²⁰Ne in the p1/2–s1/2–d5/2 shell model with a contact force, spin 2

²⁰Ne is modelled as four protons and four neutrons outside an inert ¹²C core, in the finite basis of the orbits 0p1/2, 1s1/2 and 0d5/2 at ε = 0, 3.1 and 3.9 MeV. They interact only through the contact force −C b³ δ(r₁ − r₂), for oscillator orbitals of length b, with C = 40 MeV for pairs of isospin 0 and 60 MeV for isospin 1. Bound E, the lowest of the 925 levels with spin I = 2 and either parity.

Bounds are rounded outwards (lower ones down, upper ones up). Gaps come from the printed numbers.

Diagonal elements of the interaction V, in MeV:
p1/2–p1/2, J = 0, 1: −1.59, −1.06
p1/2–s1/2, J = 0, 1: −1.16, −0.78 (T = 0) and 0, −0.58 (T = 1)
p1/2–d5/2, J = 2, 3: −1.48, −0.85 (T = 0) and 0, −0.95 (T = 1)
s1/2–s1/2, J = 0, 1: −2.44, −1.63
s1/2–d5/2, J = 2, 3: −0.32, −0.79 (T = 0) and −0.71, 0 (T = 1)
d5/2–d5/2, J = 0…5: −3.00, −1.09, −0.69, −0.61, −0.29, −0.95
Between J = 0 pairs in p1/2, s1/2, d5/2, V ≈ [−1.59, −0.87, −1.92; −0.87, −2.44, −1.03; −1.92, −1.03, −3.00].

Average over all determinants of protons (p1/2)² (s1/2)², neutrons (p1/2)² (s1/2)². Pair counts times means of the unrounded V, isospin 0 then 1, are 3·(−1.0582) + 3·(−1.5873) for p1/2–p1/2, 4·(−0.8730) + 12·(−0.4365) for p1/2–s1/2 and 3·(−1.6270) + 3·(−2.4405) for s1/2–s1/2. With Σε = 12.4, this centroid, taken without regard to spin, is −16.47.

H is the sum over 28 pairs of V + (ε₁ + ε₂)/7, whose lowest eigenvalues, with their (J, T), are at least −4.325 (0⁺, 1), −1.534 (1⁺, 0), −0.925 (2⁻, 0) and −0.900 (0⁺, 1). So E ≥ 28·(−4.325) ≥ −121.10. By Yang's bound one pair state holds at most 8·14/(2·20) = 14/5 pairs, so filling the multiplets gives E ≥ (42/5)·(−4.325) + (42/5)·(−1.534) + (56/5)·(−0.925) ≥ −59.58.

Minimizing ⟨H⟩ over two-body density matrices that obey necessary conditions gives a lower bound. Coupled to good angular momentum, the matrix has 30 entries, with ⟨I²⟩ = 6 (which fixes the spin only on average). D, Q and G require ⟨O†O⟩ ≥ 0 for O = aa, a†a† and a†a, and T1 and T2 require ⟨O†O + OO†⟩ ≥ 0 for a†a†a† and a†a†a, in blocks labelled by the rank, parity and isospin of O. Where a row's optimum clearly violates a block not yet imposed, one is named.
conditions | blocks, largest size | E ≥ | gap | violated eigenvalue | time
D | 16, 3 | −86.88 | 1424% | G(1⁺, 0): −4.8 | 10 ms
DQ | 32, 3 | −83.59 | 1359% | G(0⁻, 0): −3.0 | 30 ms
DG | 36, 3 | −20.31 | 104% | Q(1⁺, 0): −0.057 | 30 ms
DQG | 52, 3 | −20.18 | 101% | T2(1/2⁺, 3/2): −0.12 | 50 ms
+T1 | 75, 8 | −20.14 | 100% | T2(1/2⁺, 1/2): −0.10 | 90 ms
+T2 | 102, 24 | −18.54 | 68% | – | 0.2 s
From above, diagonalization in the better parity sector (2,279 states, 0.1 s) gives −15.09. So −18.54 ≤ E ≤ −15.09 MeV, with the lower bound from the +T2 row, whose own certificate isn't printed. Gaps to that upper bound are shares of 5.04 MeV, the depth of V's lowest eigenvalue.

In the trial state, the DQG certificate's squares make up its gap of 5.09 MeV (G 83%, D 14%, Q 3%). Of its 20 G blocks, these matter most. Listed, from unrounded values, are the lowest eigenvalue at the DQ optimum, the MeV lost if the block is dropped, its squares' value in the trial state, and the main transitions in its leading square.
block | eigenvalue | loss | value | transitions
(0⁺, 1) | −0.62 | 7.3 | 0.03 | 54% d5/2→d5/2, 32% p1/2→p1/2, 14% s1/2→s1/2
(1⁺, 0) | −3.00 | 3.3 | 0.77 | 75% p1/2→p1/2, 18% d5/2→d5/2, 7% s1/2→s1/2
(3⁺, 0) | −1.49 | 1.1 | 0.70 | 80% d5/2→d5/2, 17% d5/2→s1/2
(3⁻, 0) | −1.49 | 1.0 | 0.35 | 86% d5/2→p1/2, 14% p1/2→d5/2
(2⁺, 0) | −1.49 | 0.80 | 0.96 | 80% d5/2→s1/2, 19% s1/2→d5/2
(1⁺, 1) | −0.94 | 0.73 | 1.07 | 47% s1/2→s1/2, 41% d5/2→d5/2, 12% p1/2→p1/2
(1⁻, 0) | −3.00 | 0.60 | 0.23 | 85% s1/2→p1/2, 15% p1/2→s1/2
(2⁻, 0) | −1.49 | 0.35 | 0.10 | 96% d5/2→p1/2, 4% p1/2→d5/2

The orbits' occupations (uncertified), and the number of pairs in the fullest J = 0 isotriplet:
optimum | p1/2 | s1/2 | d5/2 | pairs
DQ | 2.00 | 2.00 | 4.00 | 20.20
DQG | 3.46 | 2.64 | 1.89 | 3.27
+T1 | 3.46 | 2.62 | 1.92 | 3.29
+T2 | 3.66 | 3.12 | 1.22 | 3.06
diagonalization | 3.75 | 2.02 | 2.23 | 2.90

With ⟨H⟩ ≤ −15.09 added, the last rung proves that the lowest state has, on average, 2.26 to 4.00 nucleons in p1/2, 0.03 to 4.00 in s1/2 and 0.21 to 4.56 in d5/2.